Magnetization steps of spins 1/2 on a 14-site fragment of the simple cubic lattice

All 14 sites have spin s = 1/2. H = Σ J Sᵢ·Sⱼ over 18 bonds:
J = 1 on 1–2, 1–6, 2–7, 3–4, 3–6, 4–7, 5–6, 6–7, 6–8, 7–9, 8–9, 8–11, 8–13, 9–10, 9–12, 9–14, 11–12, 13–14
Bound the lowest energy E(S) of each total spin. With M the total Sᶻ, which M are provably the ground state's in H − hM?

Bounds on E(S) are rounded outwards (lower ones down, upper ones up), and the largest ε is rounded up. Gaps, steps and percentages come from the printed numbers.

The polarized state has E(7) = 18×0.25 = 4.5. A magnon Σ uᵢS⁻ᵢ lowers this by ε if εuᵢ = Σⱼ J sⱼ(uᵢ − uⱼ). Here Σⱼ J sⱼ is 1 on {1,2,3,4,11,12,13,14}, 0.5 on {5,10}, 2.5 on {6,9} and 2 on {7,8}, which leads to ε(ε − 1/2)²(ε − 3/2)²(ε⁴ − 7ε³ + (63/4)ε² − (27/2)ε + 7/2)(ε⁵ − 7ε⁴ + (67/4)ε³ − 16ε² + (23/4)ε − 5/8) = 0. The largest ε is the top root of ε⁴ − 7ε³ + (63/4)ε² − (27/2)ε + 7/2, just under 3.572. Magnons are bosons whose hard cores and SᶻSᶻ repulsion (J > 0) only raise the energy, so E(7 − k) ≥ 4.5 − 3.572k, and ε is the saturation field.

For S = 5, split H − (5/2)M into solvable pieces, whose minima add up to a lower bound. S(A) sums the spins on the sites A, and a ⊗ b → c gives the sizes of two spins and of their sum. M′ is a piece's own M:
  S₁·S₂ − M′ is least at 1/2 ⊗ 1/2 → 0: −3/4 − 1×0 = −3/4; likewise S₃·S₄, S₁₁·S₁₂ and S₁₃·S₁₄
  (1/8) S₆·S(5,7) − (3/16)M′ is least at 1/2 ⊗ 1 → 1/2: (1/8)×(−1) − (3/16)×(1/2) = −7/32; likewise S₉·S(8,10)
  (1/8) S₆·S(5,8) − (3/16)M′ is least at 1/2 ⊗ 1 → 1/2: (1/8)×(−1) − (3/16)×(1/2) = −7/32; likewise S₉·S(7,10)
  (3/4) S₆·S(1,3,5) − (3/2)M′ is least at 1/2 ⊗ 3/2 → 1: (3/4)×(−5/4) − (3/2)×1 = −39/16; likewise S₉·S(10,12,14)
  (1/4) S₆·S(1,3,7,8) is least at 1/2 ⊗ 2 → 3/2: (1/4)×(−3/2) = −3/8; likewise S₉·S(7,8,12,14)
  S₇·S(2,4) − (3/2)M′ is least at 1/2 ⊗ 1 → 1/2: −1 − (3/2)×(1/2) = −7/4; likewise S₈·S(11,13)
  (5/8) S(6,9)·S(7,8) − (5/8)M′ is least at 1 ⊗ 1 → 0: (5/8)×(−2) − (5/8)×0 = −5/4
Bonds in several pieces get their full J: 3/4 + 1/4 = 1 on 1–6; 3/4 + 2×1/8 = 1 on 5–6; 5/8 + 1/4 + 1/8 = 1 on 6–7, 6–8 (and bonds equivalent by symmetry). The pieces' fields total 3/2 + 1 = 5/2 on 1, 2, 3, 4, 11, 12, 13, 14; 3/2 + 2×3/16 = 15/8 on 5, 10; 3/2 + 5/8 + 2×3/16 = 5/2 on 6, 7, 8, 9. The field missing on single spins costs at most 2×(5/8)×(1/2) = 5/8. The sum is −4×3/4 − 2×7/32 − 2×7/32 − 2×39/16 − 2×3/8 − 2×7/4 − 5/4 − 5/8 = −119/8, so at M = S, E(S) ≥ −119/8 + (5/2)S.

A moment bound minimizes ⟨H⟩ requiring only ⟨O†O⟩ ≥ 0 for spin polynomials O of a given degree (at degree 3, scalars and vectors on connected sites), and that S² acts as S(S+1) in the moments used. From degree 2 it also uses two facts about a sector's lowest state: ⟨[H, Sᵢ·Sⱼ×Sₖ]⟩ = 0, and ⟨[O, [H, O]]⟩ ≥ 0 for O = Σ c Sᵢ·Sⱼ. At S = 5 the sizes are 28 (<0.1 s), 618 (0.9 s) and 1306 (3 s) moments. Certified bounds on E(S), with the pieces retuned for each S:
S | multiplets | magnons ≥ | pieces ≥ | degree 1 ≥ | degree 2 ≥ | degree 3 ≥ | trial ≤
6 | 13 | 0.928 | 0.666 | −8.182 | 0.928 | 0.928 | 0.929
5 | 77 | −2.644 | −2.375 | −9.959 | −1.937 | −1.911 | −1.907
4 | 273 | −6.216 | −4.750 | −11.349 | −3.780 | −3.682 | −3.643
3 | 637 | −9.788 | −6.460 | −12.397 | −5.188 | −5.115 | −5.061
2 | 1001 | −13.360 | −7.500 | −13.142 | −6.232 | −6.143 | −6.082
1 | 1001 | −16.932 | −7.500 | −13.306 | −6.915 | −6.892 | −6.885
0 | 429 | −20.504 | −7.500 | −12.355 | −6.698 | −6.675 | −6.669

Relative to the spectrum's width, about 4.5 + 6.885 = 11.385, the worst gaps to the trial energies are 122% for magnons (at S = 0), 12% for pieces (at S = 2), 80% for degree 1 (at S = 6), 1.3% for degree 2 (at S = 2) and 0.54% for degree 3 (at S = 2).

M = S is lowest wherever its trial energy − hS is below the lower bound − hS′ of every other spin S′. That proves these steps below saturation:
  M = 1 between h = 0 and −6.143 + 6.885 = 0.742
  M = 2 between h = −6.082 + 6.892 = 0.81 and −5.115 + 6.082 = 0.967
  M = 3 between h = −5.061 + 6.143 = 1.082 and −3.682 + 5.061 = 1.379
  M = 4 between h = −3.643 + 5.115 = 1.472 and −1.911 + 3.643 = 1.732
  M = 5 between h = −1.907 + 3.682 = 1.775 and 0.928 + 1.907 = 2.835
  M = 6 between h = 0.929 + 1.911 = 2.84 and 4.5 − 0.929 = 3.571
The widest of these, at 5/7 of the full M, spans 30% of the saturation field. With the upper and lower bounds swapped, the same test shows that S = 0 is never lowest at any h ≥ 0. The graph is bipartite, so Lieb–Mattis gives S = 1 at h = 0 without any numerics.